Temple's inequality for a sum of exponentials

(a) A particle in three dimensions has H = −∇² + V with V = −8e^(−r) + 6e^(−2r) (ħ²/2m = 1). E₀ is its lowest energy. Enclose E₀ from the mean and variance of H in simple states, with a proved bound on the next level.
(b) As in (a), with V = −36e^(−r) + 6e^(−2r).

Bounds are rounded outwards (lower ones down, upper ones up), ρ is rounded down, and energy variances are rounded up. Gaps and percentages come from the rounded numbers as printed.

(a) The ground state has no node, so work among s states. On u = rψ, with u(0) = 0, H acts as −u″ + Vu. Put z = 1 − e^(−r) ∈ (0, 1), so that z′ = 1 − z and V = −2 − 4z + 6z².

Let E₁ be the bottom of the rest of the spectrum in this sector. The Hulthén potential V₀ = −5/z has levels eₙ = −(5 + (n + 1)²)²/(2n + 2)² while (n + 1)² < 5, and a continuum from −5. Since
  z(V − V₀ − 24/5) = 5 − 34z/5 − 4z² + 6z³ = (z − 7/8)²(13/2 + 6z) + (3/128 − 3z/160) ≥ 0
min–max gives E₁ ≥ −81/16 + 24/5 = −21/80.

If E₁ ≥ ρ, then (H − E₀)(H − ρ) ≥ 0, so a state of mean energy η < ρ and variance σ² gives Temple's bounds η − σ²/(ρ − η) ≤ E₀ ≤ η. Take ρ = −4/15.

For u = φ = z e^(−r/6), (H + 121/36)u = (4/(3z) − 4z + 6z²)φ. Averaging over the normalized φ², ⟨zⁿ⁺¹⟩/⟨zⁿ⟩ = 3(n + 3)/(3n + 10), so ⟨1/z²⟩ = 14/9, ⟨1/z⟩ = 7/6, ⟨z⟩ = 9/10, ⟨z²⟩ = 54/65, ⟨z³⟩ = 81/104 and ⟨z⁴⟩ = 729/988. Then
  (u, (H + 121/36)u) = ⟨4/(3z) − 4z + 6z²⟩ = 14/9 − 18/5 + 324/65 = 344/117
  ‖(H + 121/36)u‖² = ⟨16/(9z²) − 32/3 + 16z + 16z² − 48z³ + 36z⁴⟩ = 224/81 − 32/3 + 72/5 + 864/65 − 486/13 + 6561/247 = 179447/20007
so η = −121/36 + 344/117 = −197/468 and σ² = 179447/20007 − (344/117)² < 0.325. Thus E₀ ≥ −197/468 − 0.325/(−4/15 + 197/468) > −2.528.

For u = (1 + z)φ with φ = z e^(−r/2), (H + 1)u = (19/4 − 45z/4 + 2z² + 6z³)φ. Averaging over the normalized φ², ⟨zⁿ⁺¹⟩/⟨zⁿ⟩ = (n + 3)/(n + 4), so ⟨z⟩ = 3/4, ⟨z²⟩ = 3/5, ⟨z³⟩ = 1/2, ⟨z⁴⟩ = 3/7, ⟨z⁵⟩ = 3/8 and ⟨z⁶⟩ = 1/3. Then
  ‖u‖² = ⟨1 + 2z + z²⟩ = 1 + 3/2 + 3/5 = 31/10
  (u, (H + 1)u) = ⟨19/4 − 13z/2 − 37z²/4 + 8z³ + 6z⁴⟩ = 19/4 − 39/8 − 111/20 + 4 + 18/7 = 251/280
  ‖(H + 1)u‖² = ⟨361/16 − 855z/8 + 2329z²/16 + 12z³ − 131z⁴ + 24z⁵ + 36z⁶⟩ = 361/16 − 2565/32 + 6987/80 + 6 − 393/7 + 9 + 12 = 673/1120
so η = −1 + (251/280)/(31/10) = −617/868 and σ² = (673/1120)/(31/10) − (251/868)² < 0.111. Thus E₀ ≥ −617/868 − 0.111/(−4/15 + 617/868) > −0.961.

So −0.961 ≤ E₀ ≤ −0.710, a gap of 33% of the binding energy. Numerically (uncertified) E₀ ≈ −0.7541. On the same scale the lower bounds −2.528 and −0.961 miss it by 235% and 27%, and the upper bounds −0.420 and −0.710 by 44% and 5.8%. Weinstein's η − σ, which is first order in σ, gives only E₀ ≥ −1.044 for the last state.

(b) Put z = 1 − e^(−r) ∈ (0, 1), so that z′ = 1 − z and V = −30 + 24z + 6z².

The Hulthén potential V₀ = −11/z has levels eₙ = −(11 + (n + 1)²)²/(2n + 2)² while (n + 1)² < 11, and a continuum from −11. Since
  z(V − V₀ − 29/6) = 11 − 209z/6 + 24z² + 6z³ = 6z(z − 2/3)² + 32(z − 75/128)² + 7/512 ≥ 0
min–max gives E₁ ≥ −225/16 + 29/6 = −443/48.

Take ρ = −28/3.

For u = φ = z e^(−r), (H + 34)u = (3/z + 24z + 6z²)φ. Averaging over the normalized φ², ⟨zⁿ⁺¹⟩/⟨zⁿ⟩ = (n + 3)/(n + 5), so ⟨1/z²⟩ = 6, ⟨1/z⟩ = 2, ⟨z⟩ = 3/5, ⟨z²⟩ = 2/5, ⟨z³⟩ = 2/7 and ⟨z⁴⟩ = 3/14. Then
  (u, (H + 34)u) = ⟨3/z + 24z + 6z²⟩ = 6 + 72/5 + 12/5 = 114/5
  ‖(H + 34)u‖² = ⟨9/z² + 144 + 36z + 576z² + 288z³ + 36z⁴⟩ = 54 + 144 + 108/5 + 1152/5 + 576/7 + 54/7 = 540
so η = −34 + 114/5 = −56/5 and σ² = 540 − (114/5)² = 504/25. Thus E₀ ≥ −56/5 − (504/25)/(−28/3 + 56/5) = −22.

For u = (1 + 4z)φ with φ = z e^(−5r/2), (H + 13)u = (−2/z + 139/4 − 125z + 102z² + 24z³)φ. Averaging over the normalized φ², ⟨zⁿ⁺¹⟩/⟨zⁿ⟩ = (n + 3)/(n + 8), so ⟨1/z²⟩ = 21, ⟨1/z⟩ = 7/2, ⟨z⟩ = 3/8, ⟨z²⟩ = 1/6, ⟨z³⟩ = 1/12, ⟨z⁴⟩ = 1/22, ⟨z⁵⟩ = 7/264 and ⟨z⁶⟩ = 7/429. Then
  ‖u‖² = ⟨1 + 8z + 16z²⟩ = 1 + 3 + 8/3 = 20/3
  (u, (H + 13)u) = ⟨−2/z + 107/4 + 14z − 398z² + 432z³ + 96z⁴⟩ = −7 + 107/4 + 21/4 − 199/3 + 36 + 48/11 = −32/33
  ‖(H + 13)u‖² = ⟨4/z² − 139/z + 27321/16 − 18191z/2 + 22618z² − 23832z³ + 4404z⁴ + 4896z⁵ + 576z⁶⟩ = 84 − 973/2 + 27321/16 − 54573/16 + 11309/3 − 1986 + 2202/11 + 1428/11 + 1344/143 = 29713/1716
so η = −13 + (−32/33)/(20/3) = −723/55 and σ² = (29713/1716)/(20/3) − (8/55)² < 2.58. Thus E₀ ≥ −723/55 − 2.58/(−28/3 + 723/55) > −13.83.

So −13.83 ≤ E₀ ≤ −13.14, a gap of 5.2% of the binding energy. Numerically (uncertified) E₀ ≈ −13.197. On the same scale the lower bounds −22.00 and −13.83 miss it by 67% and 4.8%, and the upper bounds −11.20 and −13.14 by 15% and 0.43%. Weinstein's η − σ, which is first order in σ, gives only E₀ ≥ −14.76 for the last state.